Bounds on ground-state correlations in the attractive Hubbard model on the sawtooth chain at n = 1/4

Spin-½ electrons move on an infinite one-dimensional lattice with sites A and B in each cell. Each cell's bonds, with the far end's cell offset in brackets, are of two types:
  α (base): A–A(1), with t = 1
  β (teeth): A–B, B–A(1), with t = 1.5
Coordination numbers are 4 for A, and 2 for B.

  H = −Σ_bonds t T_ij + Σ_sites U d_i,

with T_ij = Σ_σ (c†_iσ c_jσ + h.c.), n_i = n_i↑ + n_i↓ and d_i = n_i↑ n_i↓. Here U = −1. There are n = 1/4 electrons per site, or 1/2 per cell, and e is the ground-state energy per site. What can be proved about ⟨d(A0)⟩ and ⟨T(A0,B0)⟩ and about other local means, in any ground state averaged over the translations and point symmetries of H? Sites are named by position, so B1 is site B of cell 1.

Bounds and proved ranges are rounded outwards (lower ends down, upper ends up), and a tiny safety margin can shift even round values. Percentages and ratios come from the printed numbers.

Averaging also over spin rotations changes none of the means bounded here. The state's expectation values (moments) have the given density, and obey four more kinds of constraint. Minimizing and maximizing a mean over all symmetric moments that do so is a semidefinite program, whose dual certifies the range.

Positivity: ⟨O†O⟩ ≥ 0 for every O on one bond, and for all linear combinations of the following. Operators are taken from windows: those of radius 0 to 4, counted in bonds, around the site B0 hold 1, 3, 7, 11 and 15 sites. The largest supplies c_i; b_i. That of radius 1 supplies S_i; {n_i, n_i²}; c_i c_i; c†_i c_j; c_i c_j; ñ_i c_j; S_i c_j; c†_i c_j c_j; S_i S_j; c†_i c_j c_k; S_i b_j; ñ_i ñ_j c_k. Here a pair i, j is a bond; a triple i, j, k is any three connected sites; ñ_i = n_i − 1; b_iσ = (2n_i,−σ − 1)c_iσ; S is the spin. Adjoints and all spin components are included. Positivity is also imposed for all O on the sites A0 B0 A1, B0 A1 B1, A0 A1 B1 and A0 A1 A2. These involve 624 moments and give e ≥ −1.0227.

Energy: a ground state lies below every trial state. Uncorrelated sites, filled at random so as to minimize just the on-site terms, have energy −0.125. A Hartree–Fock state with no appreciable local spins and about equal densities on equivalent sites gives e ≤ −1.0070. Matrix-product states of bond dimension 16, 40 and 100 give e ≤ −1.0069, −1.0087 and −1.0090. So the moments' energy is held below −1.0090.

Stationarity: ⟨[H, O]⟩ = 0 for every number-conserving O. A search among O of low degree gave 35 independent equations with no new moments. Of four simple examples, the three most violated without stationarity follow. We write P_ij = c†_i↑ c†_i↓ c_j↓ c_j↑ + h.c., X_ij = Σ_σ (c†_iσ c_jσ + h.c.) n_i,−σ, Y_ij = Σ_σ (c†_iσ c_jσ + h.c.)(n_i,−σ − n_j,−σ)², S_ij = ½ c†_i σ c_j + h.c. (σ being the Pauli matrices) and R_kij = c†_k↑ c†_k↓ (c_i↓ c_j↑ + c_j↓ c_i↑) + h.c.
O = Σ_σ n_i,−σ c†_iσ c_jσ − h.c., with i = A2, j = A1, gives after merging equivalent terms
  4⟨d(A1)⟩ + 1.5⟨X(A1,B1)⟩ − ⟨n(A1) n(A2)⟩ + 4⟨S(A1)·S(A2)⟩ + 2⟨P(A1,A2)⟩ − 0.5⟨Y(A1,A2)⟩ + 1.5⟨X(A1,B2)⟩ + ⟨X(A0,A2)⟩ − 0.75⟨n(A1) T(B1,A2)⟩ + 3⟨S(A1)·S(B1,A2)⟩ + 1.5⟨R(A1,B1,A2)⟩ − 0.75⟨n(A2) T(A1,B2)⟩ + 3⟨S(A2)·S(A1,B2)⟩ + 1.5⟨R(A2,A1,B2)⟩ − 0.5⟨n(A2) T(A1,A3)⟩ + 2⟨S(A2)·S(A1,A3)⟩ + ⟨R(A2,A1,A3)⟩ = 0.
Without stationarity, the moments found at the lowest and highest ⟨d(A0)⟩ make it −0.16 and 0.29.
O = Σ_σ n_i,−σ c†_iσ c_jσ − h.c., with i = A1, j = B1, gives after merging equivalent terms
  6⟨d(A1)⟩ − 1.5⟨n(A1) n(B1)⟩ + 6⟨S(A1)·S(B1)⟩ + 3⟨P(A1,B1)⟩ − 0.5⟨X(A1,B1)⟩ + 0.5⟨X(B1,A1)⟩ − 0.5⟨Y(A1,B1)⟩ + 1.5⟨X(A1,A2)⟩ − 0.5⟨n(A1) T(B1,A2)⟩ + 2⟨S(A1)·S(B1,A2)⟩ + ⟨R(A1,B1,A2)⟩ − 0.5⟨n(A1) T(A0,B1)⟩ + 2⟨S(A1)·S(A0,B1)⟩ + ⟨R(A1,A0,B1)⟩ − 0.75⟨n(A1) T(B0,B1)⟩ + 3⟨S(A1)·S(B0,B1)⟩ + 1.5⟨R(A1,B0,B1)⟩ = 0.
Without stationarity, the moments found at the lowest and highest ⟨d(A0)⟩ make it −0.13 and 0.24.
O = Σ_σ c†_iσ c_jσ − h.c., with i = B1, j = A1, gives after merging equivalent terms
  −3⟨n(A1)⟩ + 3⟨n(B1)⟩ + ⟨T(A1,B1)⟩ + ⟨X(A1,B1)⟩ − ⟨X(B1,A1)⟩ − 1.5⟨T(A1,A2)⟩ + ⟨T(A0,B1)⟩ + 1.5⟨T(B0,B1)⟩ = 0.
From the best trial state's unrounded means these terms are about −0.98, 0.52, 0.46, 0.09, −0.05, −0.88, 0.37 and 0.47, which cancel to two decimals. Without stationarity, the moments found at the lowest and highest ⟨d(A0)⟩ make it 0.14 and −0.24.

Stability: the state is a ground state of H − μN for some chemical potential μ, so ⟨O†[H − μN, O]⟩ ≥ 0. This is imposed for linear combinations of one-site operators from the window of radius 1. Since μ is unknown, they have to conserve N. For Hermitian O it is the sum rule ⟨[O, [H, O]]⟩ ≥ 0:
  O = d(A0) gives 3⟨X(A0,B0)⟩ + 2⟨X(A0,A1)⟩ ≥ 0;
  O = n(A0) gives 3⟨T(A0,B0)⟩ + 2⟨T(A0,A1)⟩ ≥ 0.

The table has the proved ranges as constraints are added, and then as some are weakened again.
constraints | ⟨d(A0)⟩ | ⟨T(A0,B0)⟩ | seconds
single bonds and energy | 0.0000 to 0.1589 | 0.3465 to 0.5001 | 0.1
positivity and energy | 0.0147 to 0.0648 | 0.4267 to 0.4860 | 4
+ stationarity | 0.0189 to 0.0523 | 0.4550 to 0.4658 | 3
+ stability | 0.0189 to 0.0523 | 0.4550 to 0.4658 | 3
no energy ceiling | 0.0000 to 0.1595 | −0.0001 to 0.4658 | 2
no energy ceiling and no stability | 0.0000 to 0.1614 | −0.4664 to 0.4658 | 3
For ⟨d(A0)⟩, stationarity narrows the range by 33%. With no ceiling it is 4.8 times as wide. For ⟨T(A0,B0)⟩, stationarity narrows the range by 82%. With no ceiling it is 43 times as wide, and there stability cuts 50% of the range.

With all constraints, the proved ranges are these, beside uncertified values.
mean | bonds apart | proved range | best trial state | mean field
⟨n(A0)⟩ | 0 | 0.3224 to 0.3306 | 0.3264 | 0.3262
⟨n(B0)⟩ | 0 | 0.1694 to 0.1776 | 0.1736 | 0.1738
⟨d(A0)⟩ | 0 | 0.0189 to 0.0523 | 0.0331 | 0.0266
⟨d(B0)⟩ | 0 | 0.005 to 0.018 | 0.010 | 0.008
⟨T(A0,B0)⟩ | 1 | 0.4550 to 0.4658 | 0.4629 | 0.4639
⟨T(A0,A1)⟩ | 1 | 0.571 to 0.605 | 0.586 | 0.588
⟨S(A0)·S(B0)⟩ | 1 | −0.034 to −0.011 | −0.021 | −0.020
⟨S(A0)·S(A1)⟩ | 1 | −0.053 to −0.016 | −0.032 | −0.032
⟨n(A0) n(A1)⟩ | 1 | 0.029 to 0.115 | 0.062 | 0.063
⟨n(A0) n(B0)⟩ | 1 | 0.017 to 0.053 | 0.031 | 0.030
⟨P(A0,A1)⟩ | 1 | 0.027 to 0.096 | 0.054 | 0.043
⟨P(A0,B0)⟩ | 1 | 0.019 to 0.056 | 0.035 | 0.027

The sign of the spin correlation is antiferromagnetic for ⟨S(A0)·S(B0)⟩ and ⟨S(A0)·S(A1)⟩. The ranges prove, for instance, ⟨n(A0)⟩ > ⟨n(B0)⟩, ⟨d(A0)⟩ > ⟨d(B0)⟩ and ⟨T(A0,A1)⟩ > ⟨T(A0,B0)⟩. They exclude none of the mean-field values. The energy itself is known to 1.5% of the 0.8840 gained over the uncorrelated sites: −1.0227 ≤ e ≤ −1.0090.